Ground state of 4 logarithmic charges on the real line beside 1 fixed charge

4 classical unit charges move on the real line, with the pair energy −ln|x − x′|. Each also has the energy U(x) = x²/2 − (1/2)x − 2 ln|x|, from a displaced harmonic trap and a charge 2 fixed at 0. Find the lowest energy E₀, and how many charges lie on each side of 0.

Bounds, including the cost of any other n, are rounded outwards (lower ones down, upper ones up). Gaps come from the printed bounds.

With the order fixed, and the number n of charges left of 0, every term is convex, so the energy lies above its tangent plane and a stationary point is that sector's minimum. Following Stieltjes, let y = Π(x − x_i). The force on x_i from the other mobile charges is y″/(2y′), and must equal U′ = x − 1/2 − 2/x. So xy″ + (−2x² + x + 4)y′ vanishes at all 4 zeros of y, and is a multiple of y. The leading power fixes the factor as −8x + λ, with λ still free.

Moving −8xy to the left leaves a tridiagonal eigenvalue problem for λ:
1 ↦ 8x
x ↦ 6x² + x + 4
x² ↦ 4x³ + 2x² + 10x
x³ ↦ 2x⁴ + 3x³ + 18x²
x⁴ ↦ 4x⁴ + 28x³
The leading minors of λ minus this matrix, by the three-term recursion, are
λ
λ² − λ − 32
λ³ − 3λ² − 90λ + 64
λ⁴ − 6λ³ − 153λ² + 406λ + 2112
λ⁵ − 10λ⁴ − 185λ³ + 1186λ² + 5528λ − 12032

The last has 5 real roots. Each gives a y with a different n, as isolating its zeros in interval arithmetic shows, so every sector is covered. Σx and E use the unrounded zeros.
λ | Σx | zeros | n | E, at least
−11.226 | 7.613 | 0.737, 1.449, 2.245, 3.182 | 0 | −0.1882
−4.681 | 4.34 | −1.613, 1.069, 1.945, 2.94 | 1 | −2.922524
1.724 | 1.138 | −2.016, −1.044, 1.549, 2.649 | 2 | −2.7330
8.437 | −2.219 | −2.32, −1.428, −0.701, 2.231 | 3 | 0.3271
15.745 | −5.873 | −2.585, −1.738, −1.056, −0.493 | 4 | 6.5085
Each sector attains its E, so −2.922524 ≤ E₀ ≤ −2.922523, with n = 1. Any other n costs at least 0.18 more. For n = 1, y ≈ x⁴ − 4.340x³ + 1.334x² + 11.54x − 9.858.

Cluster bounds, for comparison. Averaging over all subsets of m charges, E is 12/(m(m − 1)) times the mean energy of a subset in the weaker field tU, with t = (m − 1)/3. The same equation gives a subset's minimum. The last column is the gap per pair, relative to the unit coupling.
m | t | best positions | minimum | factor | lower bound | gap
2 | 1/3 | −1.57, 2.203 | −1.04095 | 6 | −6.246 | 55%
3 | 2/3 | −1.603, 1.36, 2.704 | −2.11761 | 2 | −4.236 | 22%